A two-dimensional donor with Rashba and Dresselhaus couplings

In effective atomic units, H = ½p² + 2.2σ_xp_y − 1.8σ_yp_x − 1/r, with Pauli matrices σ. The Rashba and Dresselhaus constants are 2 and 0.2, with x along [110]. Enclose E, the lowest level with J_z = L_z + σ_z/2 ≡ 1/2 mod 2, in the 2D continuum.

Bounds are rounded outwards (lower ones down, upper ones up). Gaps and percentages come from the printed numbers.

Without the attraction, H₀ has the lowest band ½p² − √((2.2p_y)² + (1.8p_x)²). Its minimum is at |p| = 2.2, where the energy is E₀ = −2.2²/2 = −2.42.

Absorbing the coupling into a matrix gauge field costs at most (3.24 + 4.84)/2, so the diamagnetic inequality gives E ≥ −2 − 4.04 = −6.04. Giving 0.235p² to the attraction puts its lowest level in this sector, n = 1/2, at −2/0.47. Then the band of H₀ − 0.235p² starts at −2.2²/1.06 = −242/53. Together, E ≥ −8.822. From above, the trial function e^(−λr) with n, m, spin = 1/2, 0, ↑ has ⟨H⟩ = 0.5λ² − 2λ, and λ = 2 gives E ≤ −2.

To prove E ≥ ε, show that H − ε has no negative eigenvalue. For a share t of the kinetic energy, write H − ε = [t(p² + λ²)/2 − 1/r] + W. The bracket is diagonal in the Sturmians, which are Coulomb functions with the common exponent λ and ⟨1/r⟩ = 1. Its entries are tλn − 1, with n = radial nodes + |m| + ½, so only the first few are negative. If W ≥ 0, then W ≥ WP(PWP)⁻¹PW for any projector P (Aronszajn), and with P on a few Sturmians that leaves a finite matrix. For one function φ, with w = ⟨s, Wφ⟩ on each Sturmian s, the determinant changes sign, so that one negative eigenvalue is lifted, if ⟨φ, Wφ⟩ + Σw²/(tλn − 1) < 0. Sturmians left out of a table have w = 0.

Take t = 0.36, λ = 3.5 and ε = −6.2. Then the band of H₀ − 0.18p² starts at −2.2²/1.28 = −3.78125. That is at least ε + tλ²/2 = −3.995, so W ≥ 0. For the single Sturmian φ with n, m, spin = 1/2, 0, ↑,
  Wφ = [1.12/r + 0.075 + 2.2σ_xp_y − 1.8σ_yp_x]φ.
The table has each operator's element between s and φ at λ = 1. By scaling, w is their sum with the weights 0.075/3.5 ≈ 0.021429, 2.2 and −1.8, plus 1.12 for s = φ.
s (n, m, spin) | overlap | σ_xp_y | σ_yp_x | w | tλn − 1 | w²/(tλn − 1)
1/2, 0, ↑ | 1/2 | 0 | 0 | 1.131 | −0.37 | −3.457
3/2, 0, ↑ | −1/2 | 0 | 0 | −0.01071 | 0.89 | 1.3e-4
3/2, 1, ↓ | 0 | √2/4 | −√2/4 | 1.414 | 0.89 | 2.247
3/2, −1, ↓ | 0 | −√2/4 | −√2/4 | −0.1414 | 0.89 | 0.02247
The last column and ⟨φ, Wφ⟩ = 1.131 add up to −0.056 < 0. That lifts the bracket's only negative entry, so E ≥ −6.2.

A mixture φ = Σ c·s does better, at t = 0.35, λ = 3 and ε = −5.47. Then the band of H₀ − 0.175p² starts at −2.2²/1.3 = −242/65. That covers ε + tλ²/2 = −3.895. With ⟨X⟩ for ⟨s, Xφ⟩ at λ = 3,
  w = ⟨s, Wφ⟩ = 1.95·n·c + 0.97⟨1⟩ + 2.2⟨σ_xp_y⟩ − 1.8⟨σ_yp_x⟩.
s (n, m, spin) | c | ⟨1⟩ | ⟨σ_xp_y⟩ | ⟨σ_yp_x⟩ | w | tλn − 1 | w²/(tλn − 1)
1/2, 0, ↑ | 10 | 1.66667 | −1.06066 | 1.06066 | 7.1240 | −0.475 | −106.85
3/2, 0, ↑ | 0 | −1.6667 | 0 | 0 | −1.6167 | 0.575 | 4.5456
3/2, 1, ↓ | −3 | −1.50000 | 3.53553 | −3.53553 | 3.9121 | 0.575 | 26.617
3/2, −1, ↓ | 0 | 0 | −3.5355 | −3.5355 | −1.4142 | 0.575 | 3.4782
5/2, 0, ↑ | 0 | 0 | 1.06066 | −1.06066 | 4.2426 | 1.625 | 11.077
5/2, 1, ↓ | 0 | 0.86603 | 0 | 0 | 0.84005 | 1.625 | 0.434
5/2, 2, ↑ | 0 | 0 | −2.5981 | −2.5981 | −1.0392 | 1.625 | 0.66458
Here Σ cw = 59.50 and the last column sums to −60.03. Their total is negative, so E ≥ −5.47.

Now P takes all Sturmians with n ≤ N. The upper bound is Rayleigh–Ritz's in the same shells, with its own λ, and both are checked in interval arithmetic.
N | functions | λ | t | lower | upper | gap/binding | seconds, given λ
1/2 | 1 | 3.5 | 0.36 | −6.2 | −2.0 | 1.6 | 0.007
3/2 | 4 | 3.5 | 0.3 | −5.35 | −4.81 | 0.20 | 0.008
5/2 | 9 | 3 | 0.33 | −5.162 | −5.050 | 0.042 | 0.008
9/2 | 25 | 3 | 0.33 | −5.1163 | −5.1132 | 0.0012 | 0.009
13/2 | 49 | 3 | 0.33 | −5.115139 | −5.115056 | 3.1e-5 | 0.01
19/2 | 100 | 3 | 0.33 | −5.11510750 | −5.11510712 | 1.4e-7 | 0.02
The binding energy obeys 2.69510712 ≤ E₀ − E ≤ 2.69510750, and relative gaps use its lower end. The earlier lower bounds fall short of the best upper one by 34% (diamagnetic inequality), 138% (shared kinetic energy), 40% (one-function projection) and 13% (mixture).

Perturbation theory from −2 adds −4.04 (|m| = 1) at second order. Its total, −6.040, is below the best lower bound by 34% of the binding energy.

Keeping only the lowest angular momenta, at N = 13/2 and the same λ, with t searched afresh:
max abs(m) | its weight in ψ at N = 19/2 (uncertified) | lower | upper
0 | 0.6492 | −6.04 | −1.9
1 | 0.3381 | −5.157 | −5.065
2 | 0.0105 | −5.1197 | −5.104
3 | 0.0021 | −5.11532 | −5.11474
4 | 5.9e-5 | −5.115153 | −5.11499

The best Ritz function's moments (uncertified), with the first trial's in brackets, are ⟨1/r⟩ ≈ 4.69 (4.00), ⟨r⟩ ≈ 0.405 (0.500), ⟨σ_xp_y⟩ ≈ −1.72 (0) and ⟨σ_yp_x⟩ ≈ 0.971 (0).

Varying a factor on the coupling:
factor | E₀ | binding at least | at most
0.3 | −0.2178 | 2.1264 | 2.1265
0.7 | −1.186 | 2.4632 | 2.4633
1 | −2.42 | 2.6951 | 2.6952
1.4 | −4.7432 | 2.9310 | 2.9311